Particular solutions in a convex quadrilateral

The vertices are A(0, 0), B(7, 1), C(5, 6) and D(0, 5), anticlockwise. Enclose the lowest eigenvalues of the continuum −∇² with hard walls.

Bounds are rounded outwards (lower ones down, upper ones up), and the relative error ε is rounded up.

In polar coordinates about a corner, with θ = 0 on the next side and continuous across the polygon, write [ν] = J_ν(0.807r) sin νθ. If ν is a multiple of 180°/angle, this vanishes on both adjacent sides. The sum u of the terms below solves −∇²u = 0.807²u exactly, and is fitted to be small on the walls. Every fit starts from an accurate finite-element estimate of the level.

corner | angle | terms | r, θ at (3, 3) | value there
A | 81.87° | −2[2.199] − 2.72[4.397] + 2.9[6.596] | 4.243, 36.9° | −1.0716
B | 76.33° | 0.13[2.358] − 2.2[4.716] | 4.472, 41.6° | 0.1336
C | 100.49° | 2.01[1.791] − 0.38[3.582] − 3.99[5.374] | 3.606, 45.0° | 1.0504
D | 101.31° | 1.46[1.777] − 2.31[3.553] − 1.16[5.330] | 3.606, 56.3° | 0.8913

side | u at its midpoint, corner by corner | proved bound on its size along the side
AB | 0.497 − 0.482 = 0.015 | 0.023
BC | −0.7250 + 0.7254 = 0.0004 | 0.022
CD | 0.6557 − 0.6462 = 0.0095 | 0.019
DA | 0.811 − 0.812 = −0.001 | 0.030

On the disc of radius 2.5 about (3, 3), the angular mean of u is 1.004 J₀(0.807r), whose square integrates to 1.004²π×2.5²(J₀² + J₁²), with J₀ = 0.214 and J₁ = 0.576 at the rim. So ‖u‖ ≥ 2.73. Then ε = (wall maximum)√area/‖u‖ ≤ 0.030√31/2.73 ≤ 0.062, and Moler–Payne puts a level between 0.807²/(1 ± ε), in [0.613, 0.695]. It is λ₁, since finite elements prove λ₂ ≥ 1.44. Longer sums, with the wavenumber refitted, give:

terms | relative error ε | lower | upper | time
16 | 0.019 | 0.639 | 0.665 | 0.1 s
24 | 0.0015 | 0.6512 | 0.6533 | 0.1 s
32 | 0.00025 | 0.65210 | 0.65243 | 0.2 s
40 | 1.1×10⁻⁵ | 0.652258 | 0.652273 | 0.1 s
48 | 9.5×10⁻⁷ | 0.6522651 | 0.6522664 | 0.3 s

With one corner left out and all 32 terms placed at the others, ε is 0.0014 without D (ν = 1.777), 0.0012 without C (ν = 1.791), 0.00031 without B (ν = 2.358) and 0.00019 without A (ν = 2.199).

Higher levels are enclosed in the same way, and numbered by finite-element bounds on their neighbours.

level | the one before ≤ | the next ≥ | ε, 48 terms | enclosure
2 | 0.653 | 1.77 | 1.4×10⁻⁷ | 1.45625108 to 1.45625150
3 | 1.46 | 2.57 | 3.2×10⁻⁶ | 1.792252 to 1.792264
4 | 1.80 | 2.73 | 1.2×10⁻⁶ | 2.6144664 to 2.6144727